Ground-state phase diagram of the Ising model on the pyrochlore lattice

The infinite pyrochlore lattice has sites (0,0,0), (1,1,0), (1,0,1), (0,1,1), repeated with periods (2,2,0), (2,0,2) and (0,2,2), with metric R² = x² + y² + z². Each site has a spin σ = ±1, and H = Σ J σᵢσⱼ + Σ Y σᵢσⱼσₖσₗ, counting each pair once, with couplings labelled by symmetry class. Y acts on every image of the tetrahedron (−1,−1,0), (0,0,0), (1,0,1), (0,1,1) (6 per site).

class | R² | example | pairs per site
1 | 2 | (0,0,0) to (1,1,0) | 3

Bound the ground-state energy per site, E₀, for all real J₁ and Y.

With spatial averages C = ⟨σᵢσⱼ⟩ and U = ⟨σᵢσⱼσₖσₗ⟩, the energy per site is E = 3J₁C₁ + 6YU. An inequality that holds in every state of a small cluster can be averaged over all the cluster's symmetry images. That makes it a linear constraint on these moments in any configuration, periodic or not. Below, a, b, c, … are the values on a cluster's sites, in order, and brackets give the classes of their pairs.

On the equilateral triangle a (0,0,0), b (1,1,0), c (1,0,1) [all pairs in class 1], ⟨(a+b+c)²⟩ = 3 + 6C₁ ≥ 1, as the sum is odd, so L₁ = 1 + 3C₁ ≥ 0.
On the tetrahedron a (−1,−1,0), b (0,0,0), c (1,0,1), d (0,1,1), add these lines, whose means follow the arrows:
  −(ab + cd) → −2C₁
  abcd → U
Over 2⁴ states the least sum is −1, so L₂ = 1 − 2C₁ + U ≥ 0.
On the sites of L₂, add:
  ab + cd → 2C₁
  abcd → U
Over 2⁴ states the least sum is −1, so L₃ = 1 + 2C₁ + U ≥ 0.

These, with the obvious 1 − U ≥ 0, enclose a polygon with 4 vertices. As E is linear, its least value at a vertex bounds E₀ from below.

vertex | k with Lₖ = 0 | C₁ | U | E
I | 2 | 1 | 1 | 3J₁ + 6Y
II | 2, 3 | 0 | −1 | −6Y
III | 1 | −1/3 | 1 | 6Y − J₁
IV | 1, 3 | −1/3 | −1/3 | −J₁ − 2Y

Periodic structures realize these:
I: σ = +1 everywhere.
II: σ = +1 only where x + y − z ≡ 2 mod 4 (4-site cell).
III: σ = −1 only where x ≡ 0 mod 2 (4-site cell).
IV: σ = −1 only where 2x + y ≡ 0, 3 mod 4 (8-site cell).

As all 4 are realized, the bound is always exact. A realized vertex is a ground state wherever no adjacent vertex (in brackets) is lower:
I: J₁ + 4Y ≤ 0 (II), J₁ ≤ 0 (III).
II: J₁ + 4Y ≥ 0 (I), 4Y ≥ J₁ (IV).
III: J₁ ≥ 0 (I), Y ≤ 0 (IV).
IV: J₁ ≥ 4Y (II), Y ≥ 0 (III).

The last table starts from the box in which each moment has its own range, and admits the Lₖ by cluster size. It counts the region's vertices and those that a structure realizes. The searches whose results were kept took 1 s.

inequalities | vertices | realized | relative area
none | 4 | 1 | 2.57
up to 3 sites | 4 | 2 | 1.71
up to 4 sites | 4 | 4 | 1.00